The mixture A₄B₂C in a three-dimensional trap, with Coulomb forces

Four bosons A of mass 6, two bosons B of mass 1 and one particle C of mass 1 move in ℝ³, each with p²/2m + ½mx² (ħ = ω = 1). A pair at distance r has V = 2.25/r for AA, V = 2.25/r for AB, V = 0.75/r for AC, V = 2.25/r for BB and V = 0.75/r for BC. E is the ground-state energy.

Bounds, including those on the pairs' levels, are rounded outwards (lower ones down, upper ones up). The gap and its percentage come from the printed numbers.

The total mass is 24 + 2 + 1 = 27. Post's identity makes H − 3/2 a sum of pair terms ½wp² + ½kr² + V, with k = mm′/27 and w = (m + m′)²/(27mm′). Bazley's projection certifies their levels.
pair | number | k | w | √(wk) | first order | level ≥
AA | 6 | 4/3 | 4/27 | 0.44444 | 0.6667 + 4.3974 | 3.2305
AB | 8 | 2/9 | 49/162 | 0.25926 | 0.3889 + 2.3505 | 1.7913
AC | 4 | 2/9 | 49/162 | 0.25926 | 0.3889 + 0.7835 | 0.9899
BB | 1 | 1/27 | 4/27 | 0.07407 | 0.1111 + 1.7952 | 0.9236
BC | 2 | 1/27 | 4/27 | 0.07407 | 0.1111 + 0.5984 | 0.4789
So E ≥ 1.5 + 6 × 3.2305 + 8 × 1.7913 + 4 × 0.9899 + 0.9236 + 2 × 0.4789 = 41.0544.

The internal kinetic energy of A₄ and B₂ can be reshared, since any normalized mix of pᵢ − P/N, pⱼ − P′/N′ and two species' relative momentum is conjugate to r, with P and P′ their total momenta. A share s from N bosons of total mass M gives like pairs w = 4s/M, and n unlike pairs √w = Σ√(s(N − 1)²/Mn) + √((M + M′)²/27MM′n). A gives 0.882 (was 8/9) to AA, 0.074 (was 2/27) to AB and 0.044 (was 1/27) to AC; B gives 0.892 (was 8/9) to AB, 0.07 (was 2/27) to BB and 0.038 (was 1/27) to BC (1.1 s to optimize).
pair | w, rounded down | √(wk) | first order | level ≥
AA | 0.882 × 1/6 ≥ 0.14700 | 0.4427 | 0.6641 + 4.4060 | 3.2289
AB | [√(0.074 × 3/64) + √(0.892 × 1/16) + √(169/2592)]² ≥ 0.30289 | 0.25944 | 0.3892 + 2.3497 | 1.7914
AC | [√(0.044 × 3/32) + √(625/2592)]² ≥ 0.30832 | 0.26175 | 0.3926 + 0.7798 | 0.9924
BB | 0.07 × 2 ≥ 0.14000 | 0.07201 | 0.1080 + 1.8208 | 0.9218
BC | [√(0.038 × 1/4) + √(1/12)]² ≥ 0.14910 | 0.07431 | 0.1115 + 0.5975 | 0.4791
Now E ≥ 1.5 + 6 × 3.2289 + 8 × 1.7914 + 4 × 0.9924 + 0.9218 + 2 × 0.4791 = 41.0542.

From above take exp(−½Σar²), with a = 0.34 for AA, 0.078 for AB, 0.13 for AC, −0.044 for BB and 0.0026 for BC. A pair has ⟨r²⟩ = (3/2)R and ⟨1/r⟩ = 2/√(πR), where R is its resistance in a network of conductances a. Modes within A have stiffness 4 × 0.34 + 2 × 0.078 + 1 × 0.13 = 1.646 and within B have stiffness 4 × 0.078 − 2 × 0.044 + 1 × 0.0026 = 0.2266. Energies are rounded up.
pair | R | (3/4)a(1/m + 1/m′) | (3/4)kR | ⟨V⟩ | all such pairs
AA | 2/1.646 ≈ 1.21507 | 0.0850 | 1.2151 | 2.3033 | 21.6204
AB | (3/4)/1.646 + (1/2)/0.2266 + 1/0.6291 ≈ 4.252 | 0.0683 | 0.7087 | 1.2313 | 16.0664
AC | (3/4)/1.646 + 1/0.525157 ≈ 2.35984 | 0.1138 | 0.3934 | 0.5510 | 4.2328
BB | 2/0.2266 ≈ 8.826 | −0.0660 | 0.2452 | 0.8546 | 1.0338
BC | (1/2)/0.2266 + 1/0.2888 ≈ 5.669 | 0.0039 | 0.1575 | 0.3555 | 1.0338
With the centre of mass, E ≤ 45.4872.

So 41.0544 ≤ E ≤ 45.4872. The gap 4.4328 is 16% of the trial state's Σ|⟨V⟩| = 27.4, and resharing left a wider one, 4.4330, with its rounded shares and levels. Gaussians of the unrounded widths overshoot the reshared levels by totals of 2.2814 for AA, 1.6162 for AB, 0.2000 for AC, 0.1899 for BB and 0.1073 for BC, leaving 0.0382 for the trial state's extra kinetic energy and rounding.

Scaling every V gives:
V for AB | A's share to AB | Post | reshared | upper
0.45/r | 0.075 | 19.030 | 19.033 | 19.560
9/r | 0.074 | 92.875 | 92.876 | 109.091